A quantum dot of 24 unit cubes in four layers

Layer 1:
· · A · ·
· · B · ·
· · C · ·
· · D · ·

Layer 2:
· · E F ·
· G H · ·
I J K L M
N O P · ·

Layer 3:
· · · · ·
Q R S · ·
· T U · ·
· · V · ·

Layer 4:
· · · · ·
· · · · ·
· W · · ·
· X · · ·

Layers are stacked along z, with x to the right and y up the page. Bound the lowest eigenvalue λ of the continuum −∇² in the union of A to X, with ψ = 0 on its surface. Is the seven-point finite-difference eigenvalue a bound here?

Bounds are rounded outwards (lower ones down, upper ones up). Gaps come from the printed bounds.

Enlarging the dot lowers λ, so the enclosing 5×4×4 box gives λ ≥ π²(1/25 + 1/16 + 1/16) ≥ 1.628. The ball of the same volume 24, with a radius just under 1.7895, lies lower too (Faber–Krahn), so λ ≥ π²/1.7895² ≥ 3.082. Along a wall-to-wall chord of length ℓ, the kinetic energy is at least π²/ℓ² per unit probability. Summed over the axis-parallel chords through a point, 1/ℓ² is 1/25 + 1/16 + 1/9 = 769/3600 in K; 1/25 + 1/9 + 1/9 = 59/225 in J; 1/16 + 1/9 + 1/9 = 41/144 in P; 1/9 + 1/9 + 1/9 = 1/3 in S; 1/16 + 1/9 + 1/4 = 61/144 in H; 1/9 + 1/9 + 1/4 = 17/36 in U; and no less in A, B, C, D, E, F, G, I, L, M, N, O, Q, R, T, V, W and X. So λ ≥ 769π²/3600 ≥ 2.108.

A plane section, which costs at least its own lowest level (certified separately), can replace two of the chords. Each cube then pays for its section and for the chord normal to it.

normal | sections and their lower bounds | a cheapest cube | λ ≥
x | ABCDEHKPSUV 1.94; GJORTWX 4.45; IN 12.33; F, L, M, Q 19.73 | K: 1.94 + π²/25 | 2.33
y | CIJKLMTUW 4.00; BGHQRS 4.48; DNOPV 8.00; AEF 9.58; X 19.73 | C: 4.00 + π²/16 | 4.61
z | EFGHIJKLMNOP 2.54; QRSTUV 4.48; ABCD 10.48; WX 12.33 | H: 2.54 + π²/9 | 3.63

The inscribed 2×2×2 box GHJKRSTU gives λ ≤ 3π²/4 ≤ 7.403. A better trial state mixes the normalized ground states of four boxes, each extended by zero: u₁ on GHJKRSTU (2×2×2, level 7.403), u₂ on BCDHKPSUV (1×3×3, level 12.07), u₃ on ABCDEHKP (1×4×2, level 12.96) and u₄ on IJKNOP (3×2×1, level 13.44). Where they overlap, (∫uᵢuⱼ, ∫∇uᵢ·∇uⱼ) is (0.394, 1.84) for u₁u₂; (0.162, 0.101) for u₁u₃; (0.154, 0.170) for u₁u₄; (0.722, 8.37) for u₂u₃; (0.207, 0.684) for u₂u₄; (0.129, 0.540) for u₃u₄. These are rounded to the safe side, and ψ = 10u₁ + u₂ + u₃ + 2u₄ has ∫ψ² ≥ 126.068 and ∫|∇ψ|² ≤ 886.346, so λ ≤ 7.031.

Hersch's method gives each shared face its own number p, and adds p∫ψ² over that face to the energy on one side and −p∫ψ² on the other, which changes nothing in total. Each cube then separates into intervals with these Robin coefficients at their ends (∞ at walls), and λ is at least the lowest cube's level. The table gives each interval's two coefficients and its ground state, with rounded constants and coordinates measured within the cube, and adds up the exact levels, each rounded down.

cube | x ends: ground state | y | z | level ≥
A | (∞, ∞): sin(πx) | (−1.3, ∞): sinh(0.978(1−y)) | (∞, −1.9): sinh(1.80z) | 9.86 − 0.96 − 3.24 = 5.66
B | (∞, ∞): sin(πx) | (−0.5, 1.3): sin(0.344(1−y) + 0.26) | (∞, −2.1): sinh(2.03z) | 9.86 + 0.11 − 4.12 = 5.85
C | (∞, ∞): sin(πx) | (1, 0.5): cos(1.14y − 0.72) | (∞, −2.4): sinh(2.36z) | 9.86 + 1.29 − 5.56 = 5.59
D | (∞, ∞): sin(πx) | (∞, −1): y | (∞, −2.1): sinh(2.03z) | 9.86 − 4.12 = 5.74
E | (∞, 3.7): sin(2.54x) | (−2.4, ∞): sinh(2.36(1−y)) | (1.9, ∞): sin(2.27(1−z)) | 6.45 − 5.56 + 5.14 = 6.03
F | (−3.7, ∞): sinh(3.70(1−x)) | (∞, ∞): sin(πy) | (∞, ∞): sin(πz) | −13.66 + 9.86 + 9.86 = 6.06
G | (∞, −0.5): sin(1.17x) | (−0.3, ∞): sin(1.35(1−y)) | (∞, 0): sin(πz/2) | 1.35 + 1.82 + 2.46 = 5.63
H | (0.5, ∞): sin(1.84(1−x)) | (−0.5, 2.4): sin(0.651(1−y) + 0.26) | (2.1, 0.5): sin(1.35z + 0.57) | 3.37 + 0.42 + 1.82 = 5.61
I | (∞, −3): sinh(2.98x) | (1.9, ∞): sin(2.27(1−y)) | (∞, ∞): sin(πz) | −8.91 + 5.14 + 9.86 = 6.09
J | (3, −0.5): sin(0.732x + 0.24) | (1.7, 0.3): cos(1.20y − 0.96) | (∞, 0.7): sin(1.92z) | 0.53 + 1.44 + 3.68 = 5.65
K | (0.5, 3.7): sin(1.51(1−x) + 0.39) | (1.4, 0.5): cos(1.23y − 0.85) | (2.4, 0.4): sin(1.35z + 0.51) | 2.26 + 1.52 + 1.81 = 5.59
L | (−3.7, 3.7): exp(−3.7x) | (∞, ∞): sin(πy) | (∞, ∞): sin(πz) | −13.69 + 9.86 + 9.86 = 6.03
M | (−3.7, ∞): sinh(3.70(1−x)) | (∞, ∞): sin(πy) | (∞, ∞): sin(πz) | −13.66 + 9.86 + 9.86 = 6.06
N | (∞, −1.3): sinh(0.978x) | (∞, −1.9): sinh(1.80y) | (∞, ∞): sin(πz) | −0.96 − 3.24 + 9.86 = 5.66
O | (1.3, −1.3): exp(1.3x) | (∞, −1.7): sinh(1.55y) | (∞, ∞): sin(πz) | −1.69 − 2.42 + 9.86 = 5.75
P | (1.3, ∞): sin(2.12(1−x)) | (∞, −1.4): sinh(1.14y) | (2.1, 1.1): cos(1.55z − 0.93) | 4.49 − 1.31 + 2.40 = 5.58
Q | (∞, −3.7): sinh(3.70x) | (∞, ∞): sin(πy) | (∞, ∞): sin(πz) | −13.66 + 9.86 + 9.86 = 6.06
R | (3.7, 0): cos(1.25(1−x)) | (−0.4, ∞): sin(1.26(1−y)) | (0, ∞): cos(πz/2) | 1.55 + 1.59 + 2.46 = 5.60
S | (0, ∞): cos(πx/2) | (−0.3, ∞): sin(1.35(1−y)) | (−0.5, ∞): sin(1.17(1−z)) | 2.46 + 1.82 + 1.35 = 5.63
T | (∞, −0.1): sin(1.50x) | (∞, 0.4): sin(1.79y) | (−0.7, 3.2): sin(0.376(1−z) + 0.12) | 2.26 + 3.20 + 0.14 = 5.60
U | (0.1, ∞): sin(1.63(1−x)) | (2, 0.3): sin(1.25y + 0.56) | (−0.4, ∞): sin(1.26(1−z)) | 2.66 + 1.55 + 1.59 = 5.80
V | (∞, ∞): sin(πx) | (∞, −2): sinh(1.92y) | (−1.1, ∞): sinh(0.553(1−z)) | 9.86 − 3.67 − 0.31 = 5.88
W | (∞, ∞): sin(πx) | (3.7, ∞): sin(2.54(1−y)) | (−3.2, ∞): sinh(3.19(1−z)) | 9.86 + 6.45 − 10.18 = 6.13
X | (∞, ∞): sin(πx) | (∞, −3.7): sinh(3.70y) | (∞, ∞): sin(πz) | 9.86 − 13.66 + 9.86 = 6.06

Hence λ ≥ 5.58, set by P, which beats the planes' 4.61. Subdividing tightens this. Each row below uses the optimal p on its grid for the lower bound, and Rayleigh–Ritz with piecewise triquadratic functions for the upper one. Graded parts grow as 1:3:5 from both ends.

parts per side | numbers p | functions | lower | upper | gap/upper | time
1 | 34 | 71 | 5.66 | 6.44 | 12% | 9 ms
2 equal | 424 | 991 | 5.85 | 6.31 | 7.3% | 50 ms
4 equal | 4000 | 9983 | 6.03 | 6.26 | 3.7% | 0.9 s
4 graded | 4000 | 9983 | 6.09 | 6.25 | 2.6% | 0.8 s
6 graded | 14184 | 36191 | 6.159 | 6.236 | 1.2% | 8.7 s

On a box, the seven-point Laplacian always underestimates λ. On this region it gives, in floating point:

spacing | inner points | eigenvalue | verdict
1/2 | 71 | 6.496 | too high
1/3 | 353 | 6.475 | too high
1/4 | 991 | 6.429 | too high
1/6 | 3911 | 6.365 | too high
1/8 | 9983 | 6.329 | too high

So it is not a lower bound here.